Seven quantum particles joined as a network of 8 bonds: bounds from springs

Seven distinguishable particles of mass 1 move in the one-dimensional continuum at zero total momentum. They are bonded along 12, 23, 26, 27, 34, 45, 56, 57, and H = Σpᵢ²/2mᵢ + Σ_bonds v(r), with ħ = 1. Bound the ground-state energy E for v = ln r and v = r.

Bounds are rounded outwards (lower ones down, upper ones up), and the constants in their formulas in the safe direction. Percentages come from the printed numbers.

If the kinetic energy is at least Σap², with each p conjugate to its bond, then E is at least the sum of the lowest levels e(a) of ap² + v. The naive split divides each particle's 1/2m equally among its bonds. Any springs kr²/2 on the bonds give a split that wastes nothing: if their ground state has ⟨r²⟩ = (1/2)D on a bond, then a = kD²/2 and p = Σₗ⟨rₗ·r⟩pₗ/⟨r²⟩ (optimized Hall–Post). In the tables D, a and e are rounded down in turn, and sums count each bond of a row. For k = 1 the normal modes' z = ω² solve (z − 2)(z⁵ − 14z⁴ + 71z³ − 160z² + 159z − 56) = 0, and are 0.821, 1.30, 2, 2.33, 4.21, 5.34, so Σω = ΣD ≈ 9.350.
bonds | naive a | D | a
12 | 1/2 + 1/8 = 5/8 | 1.303412 | 0.849441
23 | 1/8 + 1/4 = 3/8 | 1.146974 | 0.657774
26, 27 | 1/8 + 1/4 = 3/8 | 1.117628 | 0.624546
34 | 1/4 + 1/4 = 1/2 | 1.205492 | 0.726605
45 | 1/4 + 1/6 = 5/12 | 1.173792 | 0.688893
56, 57 | 1/6 + 1/4 = 5/12 | 1.142556 | 0.652717

For v = ln r, scaling gives e(a) ≥ −0.529838 + (ln a)/2. The best springs obey k ∝ 1/D, solved by iteration (0.06 s) and rounded.
bond | naive e | e at k = 1 | tuned k | D | a | e
12 | −0.7649 | −0.6115 | 0.76 | 1.48046 | 0.83286 | −0.6213
23 | −1.0203 | −0.7393 | 0.96 | 1.17778 | 0.66583 | −0.7332
26 (×2) | −1.0203 | −0.7653 | 1 | 1.12719 | 0.63527 | −0.7567
34 | −0.8765 | −0.6896 | 0.89 | 1.26634 | 0.71360 | −0.6986
45 | −0.9676 | −0.7162 | 0.93 | 1.21535 | 0.68684 | −0.7177
56 (×2) | −0.9676 | −0.7432 | 0.97 | 1.15911 | 0.65161 | −0.7440
Summing over bonds gives E ≥ −7.6051 (naive), −5.7736 (k = 1) and −5.7722 (tuned k). Parabolas α + 3.15 kr²/2 that touch v lie above it, so envelope theory gives Σα + (1/2)Σω ≤ −8.3069 + 4.5082 × √3.15, and E ≤ −0.3056. A Gaussian with variances sD has ⟨H⟩ ≤ 1.1271/s + 4 ln s − 4.3204, so E ≤ −5.3869 at s = 0.282. Write it as exp(−ρ²/4s). Any function of this hyperradius ρ sees at most −0.75140∇² + 8 ln ρ − 10.784 in 6 dimensions, the operator that reproduces those terms, so E ≤ −5.4900.
Thus −5.7722 ≤ E ≤ −5.4900. Relative to ⟨T⟩ = 4, the three splits fall short by 53%, 7.1% and 7.1%, and the envelope misses by 130%. Tuning the springs closes under 1% of the gap left at k = 1.

For v = r, scaling gives e(a) ≥ 1.01879 a^(1/3). The best springs obey k ∝ 1/√D, solved by iteration (0.06 s) and rounded.
bond | naive e | e at k = 1 | tuned k | D | a | e
12 | 0.8710 | 0.96485 | 0.91 | 1.361894 | 0.843913 | 0.96275
23 | 0.7346 | 0.88602 | 0.98 | 1.160229 | 0.659604 | 0.88684
26 (×2) | 0.7346 | 0.87084 | 1 | 1.121135 | 0.628471 | 0.87266
34 | 0.8086 | 0.91590 | 0.96 | 1.227239 | 0.722935 | 0.91436
45 | 0.7609 | 0.89977 | 0.97 | 1.190441 | 0.687317 | 0.89909
56 (×2) | 0.7609 | 0.88374 | 0.99 | 1.148263 | 0.652661 | 0.88371
Summing over bonds gives E ≥ 6.1661 (naive), 7.17570 (k = 1) and 7.17578 (tuned k). Parabolas α + 1.47 kr²/2 that touch v lie above it, so envelope theory gives Σα + (1/2)Σω ≤ 2.7933 + 4.6126 × √1.47, and E ≤ 8.3858. A Gaussian with variances sD has ⟨H⟩ ≤ 1.1532/s + 6.9447 √s, so E ≤ 7.2140 at s = 0.48. Functions of its hyperradius see at most −0.76880∇² + 2.9553 ρ in 6 dimensions, so E ≤ 7.2020.
Thus 7.17578 ≤ E ≤ 7.2020. Relative to the best upper bound, the three splits fall short by 14%, 0.37% and 0.36%, and the envelope misses by 16%. Tuning the springs closes under 1% of the gap left at k = 1.